Ground-state bootstrap of a loop of three Josephson junctions

Superconducting islands 1 and 2 and the ground, 0, are joined by the junctions 1–0, 1–2 (flux phase π/2) and 2–0. A junction of the default area, 1, has capacitance C and Josephson energy 0.5, in units of e²/2C. H = 4nᵀc⁻¹n + V, where c is the capacitance matrix in units of C, nⱼ = −i ∂/∂φⱼ counts Cooper pairs, with no cut-off, and
  V = −0.5 cos φ₁ − 0.5 cos φ₂ + 0.5 sin(φ₁ − φ₂).
Bound the ground energy E₀ on both sides.

Bounds, including derived ones, are rounded outwards (lower ones down, upper ones up). Gaps and growth factors come from the printed numbers, and keep two significant digits.

Here c = [2, −1; −1, 2], so the charging energy is (8n₁² + 8n₁n₂ + 8n₂²)/3. The ground state is invariant under (φ₁, φ₂) → (−φ₂, −φ₁). For an angle θ, write i[H, θ] = 2κm with [θ, m] = i, and V′ = i[m, V]. The stationarity of m sin tθ is the recursion 2κt⟨m cos tθ m⟩ = ⟨V′ sin tθ⟩ − ½κt³⟨cos tθ⟩. For instance, at t = 1:
  θ = φ₁: κ = 8/3, m = n₁ + 0.5n₂, V′ = 0.5 sin φ₁ + 0.25 sin φ₂ + 0.25 cos(φ₁ − φ₂)
    ⟨m cos θ m⟩ = (6 − 32⟨cos φ₁⟩ + 3⟨sin φ₂⟩ − 6⟨cos 2φ₁⟩ − 3⟨cos(φ₁ + φ₂)⟩ + 3⟨cos(φ₁ − φ₂)⟩ + 3⟨sin(2φ₁ − φ₂)⟩)/128
  θ = φ₁ − φ₂: κ = 8/3, m = 0.5n₁ − 0.5n₂, V′ = 0.25 sin φ₁ − 0.25 sin φ₂ + 0.5 cos(φ₁ − φ₂)
    ⟨m cos θ m⟩ = (3⟨cos φ₁⟩ + 3⟨cos φ₂⟩ − 32⟨cos(φ₁ − φ₂)⟩ − 3⟨cos(2φ₁ − φ₂)⟩ − 3⟨cos(φ₁ − 2φ₂)⟩ + 6⟨sin(2φ₁ − 2φ₂)⟩)/128

For a real periodic F, H is the local energy ε = (H exp F)/exp F plus a positive form in the operators ∂ⱼ − ∂ⱼF. Take
  F = 0.15 cos φ₁ + 0.15 cos φ₂ − 0.15 sin(φ₁ − φ₂)
  ∂₁F = −0.15 sin φ₁ − 0.15 cos(φ₁ − φ₂)
  ∂₂F = −0.15 sin φ₂ + 0.15 cos(φ₁ − φ₂)
  ε = −0.09 − 0.1 cos φ₁ + 0.03 sin φ₁ − 0.1 cos φ₂ − 0.03 sin φ₂ + 0.03 cos 2φ₁ + 0.03 cos(φ₁ + φ₂) − 0.03 cos(φ₁ − φ₂) + 0.1 sin(φ₁ − φ₂) + 0.03 cos 2φ₂ − 0.03 sin(2φ₁ − φ₂) − 0.03 sin(φ₁ − 2φ₂) − 0.03 cos(2φ₁ − 2φ₂)
A sum of squares proves ε ≥ −0.31, so E₀ ≥ −0.31.

At level L, an operator O combines products of up to L of V's exponentials, and of up to L − 1 with one nⱼ. Every state has ⟨O†O⟩ ≥ 0, and the ground state is stationary and has ⟨O†[H, O]⟩ ≥ 0 too. The least and greatest ⟨H⟩ that they allow bound E₀, by exactly checked semidefinite duals. The gap is from the lower bound to the best trial energy, relative to the energy gained from V, −E₀ ≈ 0.140.

L | operators | lower, from ⟨O†O⟩ alone | lower | upper | gap | seconds
1 | 9 | −0.249 | −0.161 | none | 0.15 | 0.07
2 | 33 | −0.1417 | −0.139931 | 0.920 | 2.0×10⁻⁴ | 0.4
3 | 75 | −0.139915 | −0.139903434 | 0.819 | 7.1×10⁻⁹ | 4

Trial states give E₀ ≤ −0.095 (a product state) and E₀ ≤ −0.139903433 (all |nⱼ| ≤ 15). The bootstrap's upper bound can't pass about 0.37, the ground energy with n shifted by (1/3, 1/3), whose commutators are the same. With constraints left out at level 2:

restriction | lower | distance from the best trial energy grows by
no exponential multiplies an nⱼ | −0.1422 | ×83
only multiples of one term's angle | −0.14005 | ×5.3
⟨O†[H, O]⟩ ≥ 0 only at level 1, stationarity kept | −0.1414 | ×54
no product of two exponentials | −0.1431 | ×120
no new operator uses φ₁ − φ₂ | −0.1440 | ×150

The constraints bound other means too. The last two columns are uncertified.

mean of | certified at level 2, with ⟨H⟩ ≤ the trial energy | an optimum of ⟨O†O⟩ ≥ 0 at level 1 | product state
cos φ₁ | [0.1849, 0.1865] | 0.30 | 0.19
sin(φ₁ − φ₂) | [−0.1867, −0.1847] | −0.30 | −0.013
n₁² | [0.03441, 0.03494] | 0.050 | 0.018
n₁n₂ | [−0.01753, −0.01714] | −0.025 | 0 within 10⁻⁴
cos(φ₁ − φ₂) | [0.0473, 0.0491] | 0.12 | 0.034

O = cos φ₁ + sin φ₁ − cos φ₂ + sin φ₂ has zero mean, ⟨O[H, O]⟩ ≤ 5.942 and ⟨O²⟩ ≥ 2.299, so E₁ − E₀ ≤ 2.585 (diagonalization gives 2.357). With a flux phase of 0 on junction 1–2 instead, level 2 and a trial state put E₀ in [−0.16364, −0.16359], lower by at least 0.0236. With a flux phase of π on junction 1–2 instead, level 2 and a trial state put E₀ in [−0.11552, −0.11549], higher by at least 0.0243. Second-order perturbation theory gives −0.140625, which is provably too low.